An angle-dependent inverse-square term in three dimensions

(a) In polar coordinates in three dimensions, let K = −∇² − 2/r + V(θ)/r² with V = 2 − (1/2) cos θ − cos³θ (ħ²/2m = 1). Decide whether K is bounded below, and if so enclose its lowest energy E₀.
(b) As in (a), with V = 2 − cos θ − cos³θ.
(c) As in (a), with V = 2 − 9 cos θ − cos³θ.

Bounds are rounded outwards (lower ones down, upper ones up). Gaps and percentages come from the rounded numbers as printed.

(a) Let Λ be the lowest level of the angular operator H = L² + V. The radial problem has Λ/r², so by Hardy's inequality K is bounded below if Λ > −1/4, and not if Λ < −1/4. The ground state of H has no node, so work among functions of θ alone. The angular Laplacian is Δψ = ψ″ + ψ′ cot θ, with weight sin θ. With c = cos θ ∈ [−1, 1], V = −c³ − c/2 + 2.

For real W(θ), integrating ‖ψ′ + Wψ‖² by parts gives H = A†A + U, with A = d/dθ + W and U = V + div W − W², where div W = W′ + W cot θ. As A†A ≥ 0, Λ ≥ inf U, and a number lies under U if the difference can be written with no negative term. With W = a sin θ, U = −c³ + a²c² + (2a − 1/2)c + 2 − a², and inf U is largest near a = 0.541. For W = (9/16) sin θ,
  div W = 9c/8 and W² = 81/256 − 81c²/256
  U = −c³ + 81c²/256 + 5c/8 + 431/256
  U − 1577/1024 = −c³ + 81c²/256 + 5c/8 + 147/1024 = (c + 3/8)²(49/48 − c) + 35c²/768 ≥ 0
so Λ ≥ 1577/1024 > 1.54003.

Take ψ = 1 + c/2, so that ψ′ = −(1/2) sin θ. Averaging over the normalized measure, ⟨cⁿ⁺²⟩/⟨cⁿ⟩ = (n + 1)/(n + 3) and odd moments vanish, so ⟨c²⟩ = 1/3 and ⟨c⁴⟩ = 1/5. Then
  norm = ⟨c²/4 + c + 1⟩ = 1/12 + 1 = 13/12
  kinetic = ⟨−c²/4 + 1/4⟩ = −1/12 + 1/4 = 1/6
  potential = ⟨−c⁵/4 − c⁴ − 9c³/8 + 3c/2 + 2⟩ = −1/5 + 2 = 9/5
and Λ ≤ (1/6 + 9/5)/(13/12) = 118/65 < 1.81539.

So K is bounded below. Its Friedrichs extension has E₀ = −4/(1 + 2√(Λ + 1/4))², which increases with Λ: E₀ ≥ −4/(1 + 2√(1833/1024))² > −0.29604 and E₀ ≤ −4/(1 + 2√(537/260))² < −0.26648.

So −0.29604 ≤ E₀ ≤ −0.26648, a gap of 11% of the binding energy. Numerically (uncertified) E₀ ≈ −0.267329. On the same scale the lower bound misses it by 11%, and the upper by 0.32%.

(b) With c = cos θ ∈ [−1, 1], V = −c³ − c + 2.

With W = (bc² + a) sin θ, U = b²c⁶ + (2ab − b²)c⁴ + (4b − 1)c³ + (a² − 2ab)c² + (2a − 2b − 1)c + 2 − a², and inf U is largest near a = 0.642 and b = 0.156. For W = (4c²/25 + 16/25) sin θ,
  div W = 16c³/25 + 24c/25 and W² = −16c⁶/625 − 112c⁴/625 − 128c²/625 + 256/625
  U = 16c⁶/625 + 112c⁴/625 − 9c³/25 + 128c²/625 − c/25 + 994/625
  U − 79/50 = (1/26)(c − 13/25)² + c²(c − 5/6)²[(16/625)(c + 5/6)² + 1208/5625] + c²(2131/438750 − 7c/3375) ≥ 0
so Λ ≥ 79/50 = 1.58.

Take ψ = 1 + 3c/4 + c²/4, so that ψ′ = (−c/2 − 3/4) sin θ. Averaging over the normalized measure, ⟨cⁿ⁺²⟩/⟨cⁿ⟩ = (n + 1)/(n + 3) and odd moments vanish, so ⟨c²⟩ = 1/3, ⟨c⁴⟩ = 1/5 and ⟨c⁶⟩ = 1/7. Then
  norm = ⟨c⁴/16 + 3c³/8 + 17c²/16 + 3c/2 + 1⟩ = 1/80 + 17/48 + 1 = 41/30
  kinetic = ⟨−c⁴/4 − 3c³/4 − 5c²/16 + 3c/4 + 9/16⟩ = −1/20 − 5/48 + 9/16 = 49/120
  potential = ⟨−c⁷/16 − 3c⁶/8 − 9c⁵/8 − 7c⁴/4 − 21c³/16 + 5c²/8 + 2c + 2⟩ = −3/56 − 7/20 + 5/24 + 2 = 379/210
and Λ ≤ (49/120 + 379/210)/(41/30) = 1859/1148 < 1.6194.

So K is bounded below. Its Friedrichs extension has E₀ = −4/(1 + 2√(Λ + 1/4))², which increases with Λ: E₀ ≥ −4/(1 + 2√(183/100))² = −4/(1 + √183/5)² > −0.2914 and E₀ ≤ −4/(1 + 2√(1073/574))² < −0.2868.

So −0.2914 ≤ E₀ ≤ −0.2868, a gap of 1.6% of the binding energy. Numerically (uncertified) E₀ ≈ −0.28726. On the same scale the lower bound misses it by 1.4%, and the upper by 0.16%.

(c) With c = cos θ ∈ [−1, 1], V = −c³ − 9c + 2.

With W = (bc + a) sin θ, U = b²c⁴ + (2ab − 1)c³ + (a² − b² + 3b)c² + (−2ab + 2a − 9)c − a² − b + 2, and inf U is largest near a = 2.32 and b = −0.253. For W = (7/3 − 4c/15) sin θ,
  div W = −4c²/5 + 14c/3 + 4/15 and W² = −16c⁴/225 + 56c³/45 − 403c²/75 − 56c/45 + 49/9
  U = 16c⁴/225 − 101c³/45 + 343c²/75 − 139c/45 − 143/45
  U + 58/15 = (1 − c)[(324/155)(c − 31/54)² + c²(193/2325 − 16c/225)] ≥ 0
so Λ ≥ −58/15 > −3.867.

Take ψ = 1 + 4c + 4c², so that ψ′ = (−8c − 4) sin θ. Averaging over the normalized measure, ⟨cⁿ⁺²⟩/⟨cⁿ⟩ = (n + 1)/(n + 3) and odd moments vanish, so ⟨c²⟩ = 1/3, ⟨c⁴⟩ = 1/5 and ⟨c⁶⟩ = 1/7. Then
  norm = ⟨16c⁴ + 32c³ + 24c² + 8c + 1⟩ = 16/5 + 8 + 1 = 61/5
  kinetic = ⟨−64c⁴ − 64c³ + 48c² + 64c + 16⟩ = −64/5 + 16 + 16 = 96/5
  potential = ⟨−16c⁷ − 32c⁶ − 168c⁵ − 264c⁴ − 153c³ − 24c² + 7c + 2⟩ = −32/7 − 264/5 − 8 + 2 = −2218/35
and Λ ≤ (96/5 − 2218/35)/(61/5) = −1546/427 < −3.620.

So −3.867 ≤ Λ ≤ −3.620, a gap of 6.9% of Λ's distance from the Hardy limit (3.58). Numerically (uncertified) Λ ≈ −3.8253. On the same scale the lower bound misses it by 1.2%, and the upper by 5.7%. As Λ < −1/4, K is unbounded below: shrinking a state sends its energy to −∞.